Freezing one spin at a time: a lower bound for a 16-site piece of the square lattice in the Hubbard model

The sites, with one orbital each, lie on a square grid:

 1   2       3   4
 5   6   7   8   9
10  11  12  13
    14  15  16

The 22 nearest-neighbour bonds are 1–2, 3–4, 5–6–7–8–9, 10–11–12–13, 14–15–16, 1–5, 2–6, 3–8, 4–9, 5–10, 6–11, 7–12, 8–13, 11–14, 12–15 and 13–16. The Hamiltonian is H = −t Σ hᵢⱼ + U Σ nᵢ↑nᵢ↓, where hᵢⱼ = Σσ (c†ᵢσ cⱼσ + h.c.) hops along a bond. Here t = 1 and U = 1, so energies are in units of t.

We bound E₀, the lowest energy of this finite lattice model with 10 electrons, from below using only 16×16 matrices.

Bounds are rounded outwards (lower ones down, upper ones up), unless marked “about”. Gaps and percentages come from the printed numbers.

The one-electron levels are ±3.072, ±2.320, ±2.005, ±1.227, ±1.070, ±0.715 and 0 (four times), so 10 free electrons close a shell below a gap of 0.355. Minimizing the one-body part and the interaction separately gives about −19.39. From above, the best determinant found gives −17.7803 and a matrix-product state of bond dimension 200 gives E₀ ≤ −17.9464, a correlation energy of 0.1661.

Every multiplet has a state with five electrons of each spin. Write H = H↑ + H↓, where H↑ has the up spins' one-body terms and half of the interaction. The down electrons don't move in H↑ (a Falicov–Kimball model), so its minimum is found by freezing them on five sites, raising those by 0.5, and filling the lowest five levels. H↓ has the same minimum. There are 4,368 patterns, in 3,367 symmetry classes, and all were bounded in interval arithmetic in 0.2 s. These are the lowest eight and the highest two. A bond is cut if just one of its ends holds a frozen electron.

frozen on | equivalent patterns | bonds cut | moving electrons there | energy ≥
{2, 3, 9, 10, 14} | 1 | 10 | 0.96 | −9.1536
{2, 3, 9, 10, 12} | 1 | 12 | 0.95 | −9.1530
{2, 3, 10, 12, 14} | 2 | 12 | 0.94 | −9.1457
{2, 3, 9, 10, 13} | 1 | 11 | 0.97 | −9.1449
{2, 3, 10, 13, 14} | 2 | 11 | 0.95 | −9.1412
{2, 3, 6, 9, 10} | 1 | 10 | 0.97 | −9.1407
{2, 3, 5, 9, 10} | 1 | 9 | 1.00 | −9.1407
{2, 3, 10, 12, 13} | 2 | 11 | 0.96 | −9.1358
{7, 8, 11, 15, 16} | 1 | 12 | 1.54 | −8.8409
{1, 7, 11, 15, 16} | 1 | 12 | 1.59 | −8.8262

With {2, 3, 9, 10, 14} frozen, the filled levels are −3.015, −2.202, −1.856, −1.082 and −0.998, and the next is −0.461. Before rounding, the filled levels add up to the table's first energy, so E₀ ≥ 2×(−9.1536) = −18.3072. That closes 75% of the distance from −19.39 to the upper bound and leaves 217% of the correlation energy.

Nothing yet makes the frozen and the moving electrons share one density, as the two spins do at Sᶻ = 0 in any multiplet. Adding Σ wᵢ(nᵢ↑ − nᵢ↓) to H↑ and subtracting it from H↓ leaves H unchanged, and keeps the halves mirror images. A moving electron now pays wᵢ and a frozen one −wᵢ. The table gives mean densities per spin and site for the pattern above, each rounded on its own, and tuned values of w, with w₁ = 0.

equivalent sites | frozen | moving | trial state | w
1 | 0 | 0.37 | 0.35 | 0
2 | 1 | 0.16 | 0.27 | −0.04
3, 9 | 1 | 0.22 | 0.25 | −0.04
4 | 0 | 0.42 | 0.33 | 0
5 | 0 | 0.34 | 0.29 | −0.02
6 | 0 | 0.33 | 0.32 | 0
7 | 0 | 0.41 | 0.39 | 0.03
8 | 0 | 0.38 | 0.34 | 0.02
10 | 1 | 0.14 | 0.23 | −0.05
11 | 0 | 0.44 | 0.39 | 0.04
12 | 0 | 0.31 | 0.31 | −0.01
13 | 0 | 0.33 | 0.30 | −0.01
14 | 1 | 0.22 | 0.28 | −0.03
15 | 0 | 0.36 | 0.35 | 0.01
16 | 0 | 0.36 | 0.35 | 0

lowest patterns now | bonds cut | filled levels' sum ≥ | Σw over the pattern | energy ≥
{5, 7, 8, 10, 16} | 10 | −9.0421 | −0.02 | −9.0221
{3, 5, 7, 10, 16} | 10 | −9.1000 | −0.08 | −9.0200
{2, 7, 8, 10, 11} | 11 | −9.0194 | 0 | −9.0194
{3, 5, 7, 10, 12} | 10 | −9.1090 | −0.09 | −9.0190
{5, 7, 8, 10, 11} | 10 | −8.9990 | 0.02 | −9.0190
{5, 7, 10, 12, 16} | 10 | −9.0687 | −0.05 | −9.0187

So E₀ ≥ 2×(−9.0221) = −18.0442, and the gap shrinks by 73%, to 59% of the correlation energy. For other U and electron numbers N the same steps give:

U | N | a lowest pattern at w = 0 | bonds cut | E₀ ≥ | with tuned w | E₀ ≤ (determinant)
−4 | 10 | {4, 5, 8, 11, 15} | 16 | −30.478 | −30.072 | −27.479
0.5 | 10 | {2, 3, 9, 10, 14} | 10 | −18.815 | −18.664 | −18.582
2 | 10 | {2, 3, 10, 12, 14} | 12 | −17.471 | −17.106 | −16.184
4 | 10 | {1, 2, 3, 10, 14} | 8 | −16.416 | −15.944 | −13.438
8 | 10 | {3, 4, 9, 14, 16} | 6 | −15.565 | −14.862 | −10.800
16 | 10 | {3, 4, 9, 14, 16} | 6 | −15.038 | −14.203 | −10.408
1 | 4 | {4, 14} | 4 | −10.699 | −10.552 | −10.479
1 | 6 | {10, 14, 16} | 6 | −14.499 | −14.280 | −14.175
1 | 8 | {1, 2, 10, 16} | 6 | −16.674 | −16.448 | −16.207
1 | 12 | {1, 3, 9, 12, 14, 16} | 14 | −19.114 | −18.808 | −18.509
1 | 14 | {1, 3, 6, 9, 12, 14, 16} | 18 | −18.756 | −18.499 | −17.941
1 | 16 | {2, 3, 5, 7, 9, 11, 13, 15} | 22 | −18.090 | −18.090 | −17.207